The first gap of a non-separable three-dimensional optical lattice, without searching the zone

An atom in the infinite continuum has H = −(∂x² + ∂y² + ∂z²) + V, of period 2π in each coordinate, with

V = −2.5 C₁ − 2 C₂ − 1.5 C₃ − 2 C₄ − 1.5 C₅ + 1.5 C₆ + 2 C₇
C₁ = cos x
C₂ = cos y
C₃ = cos z
C₄ = cos x cos y
C₅ = cos x cos y cos z
C₆ = cos 2x cos 2y
C₇ = cos x cos 2y cos z

All quantities are dimensionless, and Eₙ(k) is the nth Bloch level. Bound Δ = min E₂(k) − max E₁(k).

Bounds are rounded outwards (lower ones down, upper ones up). Percentages and bounds on Δ come from the printed numbers.

First compare with separable potentials. For factors in [−1, 1], a product falls short of 1 by at most the sum of their shortfalls, and is at most the mean of their squares. Both bounds are exact at the origin:

−1 + cos x + cos y ≤ C₄ ≤ 1/2 + (1/4) cos 2x + (1/4) cos 2y
−2 + cos x + cos y + cos z ≤ C₅ ≤ 1/2 + (1/6) cos 2x + (1/6) cos 2y + (1/6) cos 2z
−1 + cos 2x + cos 2y ≤ C₆ ≤ 1/2 + (1/4) cos 4x + (1/4) cos 4y
−2 + cos x + cos 2y + cos z ≤ C₇ ≤ 1/2 + (1/6) cos 2x + (1/6) cos 4y + (1/6) cos 2z
V ≥ V₋ = −7.25 − 0.5 cos x + 0.75 cos 2x − 2 cos y + 2.75 cos 2y + 0.5 cos z − 0.25 cos 2z
V ≤ V₊ = 6.75 − 6 cos x + (1/3) cos 2x + 0.375 cos 4x − 5.5 cos y + (17/24) cos 4y − 3 cos z + (1/3) cos 2z

Their bands are sums of one-dimensional bands, whose edges are periodic or antiperiodic levels. Leaving out the constants:

axis | V₋: band 1 starts above | V₋: band 2 starts above | V₊: band 1 ends below
x | −0.139 | 0.285 | −4.137
y | −1.129 | −0.773 | −3.869
z | −0.141 | 0.487 | −1.713

So E₁ ≤ 6.75 − 4.137 − 3.869 − 1.713 = −2.969 and, exciting along y, E₂ ≥ −7.25 − 0.139 − 0.773 − 0.141 = −8.303. These bounds overlap, so they don't decide whether there is a gap.

Next put walls at x, y, z = ±π. Every Bloch state is allowed by free (Neumann) walls, and every state within hard (Dirichlet) walls obeys any Bloch condition. So at all k, E₂ is at least the second free level N₂, and E₁ at most the first hard level D₁. The box's states separate by parity. Term by term V ≥ −(2.5×1 + 2×1 + 1.5×1 + 2×1 + 1.5×1 + 1.5×1 + 2×1) = −13, and subdividing the cell proves V ≥ v = −8.59.

The factor cosⁿ(x/2) vanishes on the walls, and has ⟨−∂x²⟩ = n²/(8n − 4) and ⟨cos hx⟩ = n!²/[(n − h)!(n + h)!]. The product with n = 4, 3 and 3 has kinetic energy 4/7 + 9/20 + 9/20, and ⟨C₁⟩ = 4/5, ⟨C₂⟩ = 3/4, ⟨C₃⟩ = 3/4, ⟨C₄⟩ = 3/5, ⟨C₅⟩ = 9/20, ⟨C₆⟩ = 3/25 and ⟨C₇⟩ = 9/50. So D₁ ≤ −4.488.

N₂ is the least of the second all-even free level and the other parities' lowest ones.

In large bases of sines and cosines, Ritz's method and a Schur complement, with V ≥ −8.59 on the omitted functions, give:

walls | first function | its energy | lowest level | second level
free | 1 | 0 | [−4.587, −4.586] | [−1.940, −1.939]
free | sin(z/2) | 1 | [−2.962, −2.961] | –
free | sin(y/2) | 1.25 | [−3.19164, −3.19159] | –
free | sin(x/2) | 1.5 | [−2.236, −2.235] | –
free | sin(y/2) sin(z/2) | 2.25 | [−1.201, −1.200] | –
free | sin(x/2) sin(z/2) | 2.5 | [−0.791, −0.790] | –
free | sin(x/2) sin(y/2) | 2.25 | [−0.144, −0.143] | –
free | sin(x/2) sin(y/2) sin(z/2) | 3.4375 | [1.541, 1.542] | –
hard | cos(x/2) cos(y/2) cos(z/2) | −2.9375 | [−4.57911, −4.57909] | –

So N₂ ≥ −3.19164, from the sin(y/2) level, D₁ ≤ −4.57909, and Δ ≥ 1.38745. Conversely, E₂ ≤ −3.19159 at k = (0, 1/2, 0) and E₁ ≥ −4.57911 at (1/2, 1/2, 1/2), so Δ ≤ 1.38752. Reflected in the walls, a box's states are Bloch states, and here the walls lose nothing within the precision. Smaller bases, with at least one function for each level, fall short of that upper bound on Δ as follows.

kinetic energy up to | free functions | N₂ ≥ | D₁ ≤ | Δ ≥ | relative shortfall | time
1 | 11 | −7.97 | −2.93 | −5.04 | 463% | 47 ms
2.5 | 35 | −6.79 | −2.93 | −3.86 | 378% | 0.1 s
5 | 78 | −4.76 | −4.46 | −0.30 | 122% | 50 ms
10 | 184 | −3.30 | −4.54 | 1.24 | 11% | 68 ms
20 | 471 | −3.1944 | −4.5777 | 1.3833 | 0.30% | 0.2 s

Moving one pair of walls to 0 and 2π gives N₂ ≥ −4.587 and D₁ ≤ −2.224 for x; N₂ ≥ −4.586 and D₁ ≤ −3.189 for y; N₂ ≥ −4.581 and D₁ ≤ −2.959 for z. Each of these fails to separate the bands.